A sum of squares for three coupled anharmonic coordinates

(a) A particle in three dimensions has H = −∇² + V with V = 9x⁴ + 9x²y² + 4x²z² + y⁴/2 − y²z/4 + z² (ħ²/2m = 1). E₀ is its lowest energy. Enclose E₀ between a sum of squares and a Gaussian.
(b) As in (a), with V = 9x⁴ + 9x²y² + 4x²z² + y⁴ − y²z/4 + z².
(c) As in (a), with V = 9x⁴ + 9x²y² + 4x²z² + 4y⁴ − y²z/4 + z².

Bounds are rounded outwards (lower ones down, upper ones up). Gaps and percentages come from the rounded numbers as printed.

(a) For any real vector field W, H = ΣAᵢ†Aᵢ + U with Aᵢ = ∂ᵢ + Wᵢ and U = V + div W − |W|². So E₀ ≥ min U.

W = (3x/4, 3y/4, 3z/4) has div W = 9/4 and |W|² = 9x²/16 + 9y²/16 + 9z²/16, so
  U = 9x⁴ + 9x²y² + 4x²z² + y⁴/2 − y²z/4 − 9x²/16 − 9y²/16 + 7z²/16 + 9/4
    = 9(x² + y²/6 − 11/96)² + (1/4)(y² − z/2 − 7/16)² + 6x²y² + 4x²z² + 3x²/2 + (3/8)(z − 7/48)² + 12755/6144
and E₀ ≥ 12755/6144 > 2.07.

W = (5x/2, 7y/6, 5z/6) has div W = 9/2 and |W|² = 25x²/4 + 49y²/36 + 25z²/36, so
  U = 9x⁴ + 9x²y² + 4x²z² + y⁴/2 − y²z/4 − 25x²/4 − 49y²/36 + 11z²/36 + 9/2
    = 9(x² + 2y²/9 − 25/72)² + (1/18)(y² − 9z/4 + 1/4)² + 5x²y² + 4x²z² + (7/288)(z + 9/7)² + 4531/1344
and E₀ ≥ 4531/1344 > 3.37.

Upper bound. Let ψ² be Gaussian with variances (α, β, δ) and mean (0, 0, z₀), so that its kinetic energy is 1/(4α) + 1/(4β) + 1/(4δ). Here ⟨V⟩ = 27α² + 9αβ + 4z₀²α + 4αδ + 3β²/2 − z₀β/4 + z₀² + δ. With α = 3/20, β = 2/5, δ = 2/5 and z₀ = 1/50, E₀ ≤ (5/3 + 5/8 + 5/8) + (243/400 + 27/50 + 3003/12500 + 6/25 − 1/500 + 1001/2500) < 4.95.

So 3.37 ≤ E₀ ≤ 4.95, a gap of 33% of the zero-point energy. Numerically (uncertified) E₀ ≈ 4.837. On the same scale the lower bounds 2.07 and 3.37 miss it by 57% and 30%, and the upper by 2.3%.

(b) W = (7x/8, 7y/8, 7z/8) has div W = 21/8 and |W|² = 49x²/64 + 49y²/64 + 49z²/64, so
  U = 9x⁴ + 9x²y² + 4x²z² + y⁴ − y²z/4 − 49x²/64 − 49y²/64 + 15z²/64 + 21/8
    = 9(x² + 2y²/9 − z/36 − 113/1152)² + (5/9)(y² − z/8 − 43/128)² + 5x²y² + 4(xz + x/16)² + 63x²/64 + (7/32)(z − 7/32)² + 80781/32768
and E₀ ≥ 80781/32768 > 2.46.

W = (8x/3, 3y/2, 5z/6) has div W = 5 and |W|² = 64x²/9 + 9y²/4 + 25z²/36, so
  U = 9x⁴ + 9x²y² + 4x²z² + y⁴ − y²z/4 − 64x²/9 − 9y²/4 + 11z²/36 + 5
    = 9(x² + 17y²/54 + z/108 − 131/324)² + (35/324)(y² − 7z/5 + 4/21)² + 10x²y²/3 + 4(xz − x/48)² + 95x²/576 + (67/720)(z + 45/67)² + 14701/4221
and E₀ ≥ 14701/4221 > 3.48.

W = (13x/5, 3y/2, 9z/10 − 1/10) has div W = 5 and |W|² = 169x²/25 + 9y²/4 + 81z²/100 − 9z/50 + 1/100, so
  U = 9x⁴ + 9x²y² + 4x²z² + y⁴ − y²z/4 − 169x²/25 − 9y²/4 + 19z²/100 + 9z/50 + 499/100
    = 9(x² + 23y²/72 − z/72 − 701/1800)² + (47/576)(y² − 49z/47 − 77/1175)² + 13x²y²/4 + 4(xz + x/32)² + 63x²/256 + (117/1175)(z + 14/39)² + 29346/8125
and E₀ ≥ 29346/8125 > 3.61.

Upper bound. Here ⟨V⟩ = 27α² + 9αβ + 4z₀²α + 4αδ + 3β² − z₀β/4 + z₀² + δ. With α = 5/32, β = 5/16, δ = 3/8 and z₀ = 1/40, E₀ ≤ (8/5 + 4/5 + 2/3) + (675/1024 + 225/512 + 601/2560 + 75/256 − 1/512 + 601/1600) < 5.07.

So 3.61 ≤ E₀ ≤ 5.07, a gap of 29% of the zero-point energy. Numerically (uncertified) E₀ ≈ 4.980. On the same scale the lower bounds 2.46, 3.48 and 3.61 miss it by 51%, 30% and 28%, and the upper by 1.8%.

(c) W = (11x/12, 11y/12, 11z/12) has div W = 11/4 and |W|² = 121x²/144 + 121y²/144 + 121z²/144, so
  U = 9x⁴ + 9x²y² + 4x²z² + 4y⁴ − y²z/4 − 121x²/144 − 121y²/144 + 23z²/144 + 11/4
    = 9(x² + 17y²/36 + z/36 − 157/2592)² + (287/144)(y² − 5z/41 − 241/2952)² + x²y²/2 + 4(xz − x/16)² + 15x²/64 + (727/5904)(z − 111/2908)² + 503157/186112
and E₀ ≥ 503157/186112 > 2.70.

W = (5x/2, 2y, 9z/10) has div W = 27/5 and |W|² = 25x²/4 + 4y² + 81z²/100, so
  U = 9x⁴ + 9x²y² + 4x²z² + 4y⁴ − y²z/4 − 25x²/4 − 4y² + 19z²/100 + 27/5
    = 9(x² + y²/2 − 13/36)² + (7/4)(y² − z/14 − 3/14)² + 4x²z² + x²/4 + (507/2800)(z − 25/169)² + 504007/121680
and E₀ ≥ 504007/121680 > 4.14.

Upper bound. Here ⟨V⟩ = 27α² + 9αβ + 4z₀²α + 4αδ + 12β² − z₀β/4 + z₀² + δ. With α = 3/20, β = 1/5, δ = 2/5 and z₀ = 1/50, E₀ ≤ (5/3 + 5/4 + 5/8) + (243/400 + 27/100 + 3003/12500 + 12/25 − 1/1000 + 1001/2500) < 5.54.

So 4.14 ≤ E₀ ≤ 5.54, a gap of 26% of the zero-point energy. Numerically (uncertified) E₀ ≈ 5.470. On the same scale the lower bounds 2.70 and 4.14 miss it by 51% and 24%, and the upper by 1.3%.